Weighted clusters for the spin-1/2 XY model on the simplex-decorated hyperhoneycomb lattice, J = (1, 0.5, 0.3, 0.3), Δ = 0

Spins 1/2 sit on the infinite hyperhoneycomb lattice with every site replaced by a fully connected group of sites, one for each of its bonds. Its 3D cell has twelve sites (A1 to A8, B1 to B4), and B4(0,0,−1) is B4 shifted by (0,0,−1) cells. Each cell's 18 bonds form four symmetry classes:
class 1, J₁ = 1: A1–B1, A2–B2, A3–B1, A4–B3, A5–B3, A6–B4, A7–B2, A8–B4 (making three-site paths)
class 2, J₂ = 0.5: A1–A3, A2–A7, A4–A5, A6–A8 (making dimers)
class 3, J₃ = 0.3: B1–B3, B2–B4(0,0,−1) (making dimers)
class 4, J₄ = 0.3: A1–A2, A3–A7(0,1,0), A4–A6, A5–A8(−1,0,0) (making dimers)
H = Σ J (SˣᵢSˣⱼ + SʸᵢSʸⱼ + Δ SᶻᵢSᶻⱼ) counts each bond once, with Δ = 0 and ħ = 1. Bound the ground-state energy per site, e.

Bounds are rounded outwards (lower ones down, upper ones up). Gaps and percentages come from the printed numbers.

Let t₁, t₂, t₃, t₄ be the means of ⟨SˣSˣ + SʸSʸ⟩ over each class and z₁, z₂, z₃, z₄ those of ⟨SᶻSᶻ⟩ over each class. Then e = (2/3)t₁ + (1/6)t₂ + 0.05 t₃ + 0.1 t₄. One bond splits by its total Sᶻ, with levels −0.5, 0.5, 0 in class 1; −0.25, 0.25, 0 in class 2; −0.15, 0.15, 0 in classes 3 and 4. Term by term, e ≥ −(2/3) × 0.5 − (1/3) × 0.25 − (1/2) × 0.15 > −0.4917.

Any state bounds e from above. These repeat a unit along the given cell vectors, perhaps with commuting or disjoint gates on top, so that interval arithmetic can evaluate them on the infinite lattice.
optimized unit | repeated by | e ≤
twelve unentangled spins | (1,0,0) (0,1,0) (0,0,1) | −0.1625 + 10⁻⁶
twelve spins with 18 commuting gates exp(−iθSᶻSᶻ), one a bond, in local axes | (1,0,0) (0,1,0) (0,0,1) | −0.2140
one 12-site cluster | (1,0,0) (0,1,0) (0,0,1) | −0.2184
two 12-site clusters joined by six 4-site gates | (1,0,0) (0,2,0) (0,1,−1) | −0.2208

For Anderson's cluster bound, spread one cell's total couplings, 8 for t₁, 2 for t₂, 0.6 for t₃, 1.2 for t₄, 0 for z₁, 0 for z₂, 0 for z₃ and 0 for z₄, over the matching terms in a cluster, to make an operator W. Averaged over its symmetry copies, ⟨W⟩ = 12e in the ground state, so e ≥ λ/12 for its lowest eigenvalue λ. The weights can be tuned, and other terms added with weights that cancel over equivalent places, since neither changes that average. These are five of 38 clusters tried with tuned weights, each the best trade-off of bound and simplicity in its size range, except IV, picked as a weaker contrast:
I, A1 with its three neighbours and three further sites: A1, A3, B1, A2, A7(0,1,0), B3, B2
II, a class-1 bond with its three neighbours and four further sites: A1, B1, A3, B3, A2, A7(0,1,0), B2, A4, A5
III, B1 with its three neighbours and eight further sites: B1, B3, A1, A3, A4, A5, A2, A7(0,1,0), A7, A2(0,1,0), B2, B2(0,1,0)
IV, a triangle with its three neighbours and six further sites: A1, A3, B1, B3, A2, A7(0,1,0), A7, A2(0,1,0), A1(0,1,0), A3(0,−1,0), B1(0,1,0), B1(0,−1,0)
V, B1 with its three neighbours and ten further sites: B1, B3, A1, A3, A4, A5, A2, A7(0,1,0), A7, A2(0,1,0), B2, B2(0,1,0), A1(0,1,0), A3(0,−1,0)

The table has certified lower bounds on e, with the number of free weights in brackets. The gap is from a row's best bound to the best trial state's energy, relative to that energy's magnitude, 0.2208.
cluster | sites | bonds by class | equal weights | tuned weights | added pair terms | added four-site terms | gap | seconds
I | 7 | 3+1+1+2 | −0.2591 | −0.2300 (6) | −0.2295 (16) | −0.2295 (86) | 3.9% | 0.4
II | 9 | 5+2+1+2 | −0.2446 | −0.2277 (10) | −0.2272 (26) | not run | 2.9% | 0.9
III | 12 | 8+4+1+2 | −0.2317 | −0.2252 (10) | −0.2250 (18) | not run | 1.9% | 3
IV | 12 | 4+3+1+4 | −0.3432 | −0.2307 (6) | −0.2282 (20) | not run | 3.4% | 3
V | 14 | 8+4+1+4 | −0.2296 | −0.2246 (12) | −0.2243 (30) | not run | 1.6% | 14
On V, tuned weights close 57% of the gap from −0.2296 and added pair terms 3.4%. The 9 sites of II beat the 12 of IV by 0.001.

Number the sites of III from 1 to 12. Each row's terms share its weight evenly.
for | terms | equal weight | mean in a ground state of that W | tuned weight
t₁ | 1–3, 1–4 | 2 | −0.284 | 4.716
t₁ | 2–5, 2–6 | 2 | −0.347 | 2.7
t₁ | 7–11, 8–12 | 2 | −0.226 | 0.47
t₁ | 9–11, 10–12 | 2 | −0.437 | 0.114
t₂ | 3–4 | 0.5 | 0.131 | 1.078
t₂ | 5–6 | 0.5 | 0.229 | 1.08
t₂ | 7–9, 8–10 | 1 | 0.175 | −0.158
t₃ | 1–2 | 0.6 | −0.191 | 0.6
t₄ | 3–7, 4–8 | 1.2 | −0.360 | 1.2
z₁ | 1–3, 1–4 | 0 | −0.095 | 0.053
z₁ | 2–5, 2–6 | 0 | −0.129 | −0.845
z₁ | 7–11, 8–12 | 0 | −0.075 | 0.506
z₁ | 9–11, 10–12 | 0 | −0.201 | 0.286
z₂ | 3–4 | 0 | 0.016 | −0.036
z₂ | 5–6 | 0 | 0.021 | 0.028
z₂ | 7–9, 8–10 | 0 | 0.029 | 0.008
z₃ | 1–2 | 0 | −0.013 | 0
z₄ | 3–7, 4–8 | 0 | −0.138 | 0
Equal weights let t₁ be −0.437 on 9–11 but −0.226 on the equivalent 7–11. Tuning gives these two terms the weights 0.057 and 0.24, and both means become −0.336 in a mixture of the tuned W's lowest states. For total Sᶻ = 0, 1, 2, 3, 4, W's lowest levels are −2.7028, −2.6870, −2.5930, −2.3257, −1.9599, and no other sector goes below the least of them. With these rounded weights, interval Cholesky factorization proves W ≥ −2.7029, so e ≥ −0.2253. The table's −0.2252 comes from a separate certificate, with the weights tuned to seven decimals.

The best lower bound is the table's entry for V with added pair terms, whose certificate isn't printed. So −0.2243 ≤ e ≤ −0.2208, which is 0.0583 to 0.0618 below the unentangled state's −0.1625. Diagonalizing 12 sites with periods (1,0,0) (0,1,0) (0,0,1) gives an uncertified −0.2268, which the lower bound rules out for the infinite lattice.
uncertified mean | optimum of cluster V | best trial state | difference × coefficient in e
t₁ | −0.3353 | −0.3358 | −0.0003
t₂ | 0.1982 | 0.1984 | 0.00003
t₃ | −0.1403 | −0.1156 | 0.0012
t₄ | −0.2675 | −0.2428 | 0.0025
z₁ | −0.1297 | −0.1308 | 0.0000
z₂ | 0.0291 | 0.0318 | 0.0000
z₃ | −0.0084 | −0.0071 | 0.0000
z₄ | −0.0821 | −0.0643 | 0.0000
The last column adds up to 0.0034, which differs from cluster V's gap of 0.0035 owing to rounding.

Retuning cluster III, without added terms, at other values of Δ gives these bounds, beside some of its uncertified means:
Δ | e ≥ | z₁ | z₂ | z₃ | z₄
−0.6 | −0.1788 | −0.07 | 0.04 | −0.02 | −0.07
−0.4 | −0.1914 | −0.11 | 0.02 | −0.01 | −0.07
−0.2 | −0.2076 | −0.12 | 0.02 | −0.01 | −0.08
0.2 | −0.2439 | −0.14 | 0.04 | −0.01 | −0.09
0.4 | −0.2632 | −0.14 | 0.04 | −0.01 | −0.10
0.8 | −0.3036 | −0.15 | 0.06 | −0.02 | −0.11
Used as a trial state at another Δ, the original ground state has energy e + ((2/3)z₁ + (1/6)z₂ + 0.05 z₃ + 0.1 z₄)(Δ), which can't be below that row's bound. Since e ≤ −0.2208, Δ = 0.8 gives (2/3)z₁ + (1/6)z₂ + 0.05 z₃ + 0.1 z₄ ≥ (−0.3036 + 0.2208)/0.8 ≥ −0.104 and Δ = −0.4 gives (2/3)z₁ + (1/6)z₂ + 0.05 z₃ + 0.1 z₄ ≤ (−0.1914 + 0.2208)/(−0.4) ≤ −0.073.